Zero-point energy of ¹⁴N¹²⁷I from local energies

The ³Σ⁻ state of ¹⁴N¹²⁷I, not rotating and with electron spin ignored, is modelled in cm⁻¹ on the whole line by

H = −4.826 d²/dx² + V, V = 18510y² + 600y³ + 200y⁴, y = 1 − e⁻ˣ < 1.

Here x = 1.9(r − 1.983) for a bond length r in Å, and the reduced mass 12.611 u gives the kinetic coefficient K = 4.826. V was fitted to CCSD(T)/def2-TZVPP energies from 1.75 to 2.36 Å (rms error 3 cm⁻¹ about its unrounded minimum) and made to keep a single well outside that range; the rounded numbers define H.

Enclose the lowest eigenvalue E₀, and test the spectroscopic formulas for ¹⁴N¹²⁷I against it. All claims are about this model, not about experiment.

Bounds, including any figure marked "at least", are rounded outwards (lower ones down, upper ones up). Slacks and percentages come from the printed numbers.

Expanding, V = 18510(x² − 0.9676x³ + 0.5455x⁴ + …). Perturbation theory then gives levels Y₀₀ + ωₑ(v + ½) − ωₑxₑ(v + ½)², with ωₑ = 2√(4.826·18510) = 597.760019, ωₑxₑ = 4.522639 and Dunham's constant Y₀₀ = −0.001109.

A Morse curve D(y − η)² has levels (2v + 1)√(KD)(1 − η) − K(v + ½)². With D = 18067.9 and η = −0.00033, V minus that curve is about −0.001968 − 11.92y + 442.1y² + 600y³ + 200y⁴, which is at least −0.09 (lowest at y = 0.013). So

E₀ ≥ √(4.826·18067.9)·1.00033 − 4.826/4 − 0.09 ≥ 294.0.

For A = d/dx + W(y), H = K A†A + U with U = V − KW² + K(1 − y)dW/dy, so E₀ ≥ min U. A linear W repeats the Morse comparison. A term wy² in W would cancel the 600y³ at w ≈ 1.00, and keeps U bounded below for |w| < √(200/4.826) = 6.44. Take

W = −0.48379 + 61.928y + 1.004y²,
U ≈ 297.735 + 0.00142y − 3.085y² − 0.12y³ + 195.1y⁴.

U has minima 297.7228 at y = −0.089 and 297.7228 at y = 0.089, so E₀ ≥ 297.722. That removes 99% of the Morse bound's slack. It is still 0.026 under the best upper bound below, 297.748076. In an uncertified grid solution the discarded K⟨A†A⟩ accounts for under 10⁻⁵ cm⁻¹, and the rest is the mean of U above the bound.

From above, take φ = exp(−61.52x − 62e⁻ˣ). Integrating by parts, 124⟨yⁿ⁺¹⟩ = (0.96 − n)⟨yⁿ⟩ + n⟨yⁿ⁻¹⟩, so ⟨y⟩ = 0.007742, ⟨y²⟩ = 0.00806201873, ⟨y³⟩ = 5.7253×10⁻⁵ and ⟨y⁴⟩ = 0.00019411. The kinetic energy is 4.826·61.52/2, and

E₀ ≤ ⟨H⟩ ≈ 148.447760 + 149.227967 + 0.034352 + 0.038821, at most 297.74890.

The local energy Hφ/φ ≈ 298.1 − 11.97y − 41.14y² + 600y³ + 200y⁴ has variance σ² = 1.4156. Also V ≥ 18080(y + 0.0009)² − 1, which puts E₁ above 875.1. Temple's inequality, E₀ ≥ ⟨H⟩ − σ²/(E₁ − ⟨H⟩), then lowers ⟨H⟩ by 1.4156/(875.1 − 297.74890) ≈ 0.002452, to E₀ ≥ 297.74644.

Now multiply φ by a polynomial F(y). Any positive ψ gives Barta's bound E₀ ≥ min Hψ/ψ, which is the factorization with W = −ψ′/ψ; a linear program chooses F for it. Temple's bound uses the F of lowest energy (Ritz's). Each slack is the distance below 297.748076, relative to the anharmonic shift |E₀ − ωₑ/2| = 1.13.

degree ≤ | Barta | slack | Temple | slack | Ritz (upper) | time
0 | −1595.6 | 168000% | 297.74644 | 0.14% | 297.74890 | 300 ms
2 | 295.5 | 199% | 297.7469 | 0.10% | 297.74862 | 400 ms
4 | 297.652 | 8.5% | 297.748072 | 0.00035% | 297.748077 | 400 ms
6 | 297.7461 | 0.17% | 297.748075 | 8.8×10⁻⁵% | 297.748076 | 600 ms
8 | 297.748012 | 0.0057% | 297.748075 | 8.8×10⁻⁵% | 297.748076 | 1.1 s

Barta's certificate for degree ≤ 6 is F = 1 + 0.0038794y + 0.03674y² − 0.3084y³ − 0.3153y⁴ − 0.2507y⁵. Its local energy dips to 297.74617 at y = −0.176, 297.74619 at y = −0.010 and 297.74617 at y = 0.138, while φ has an rms width of 0.089 in y. Sturm's theorem shows that neither F nor (H − 297.7461)(Fφ)/φ has a root with y ≤ 1.

Barta's bound passes Temple's for φ alone at degree 8. For ¹⁴N¹²⁷I the best enclosure is 297.748075 ≤ E₀ ≤ 297.748076 cm⁻¹. Hence ωₑ/2 = 298.88 is too high by at least 1.1, ωₑ/2 − ωₑxₑ/4 = 297.74935 is too high by at least 0.0012 and ωₑ/2 − ωₑxₑ/4 + Y₀₀ = 297.748241 is too high by at least 0.00016.

Gaps and ratios use the printed bounds unless stated. Intermediate decimals and uncertified values are each rounded from full precision, but the tested formulas use the printed constants. The final lower bound is the table's at degree 6, and the worked certificates are lower rungs.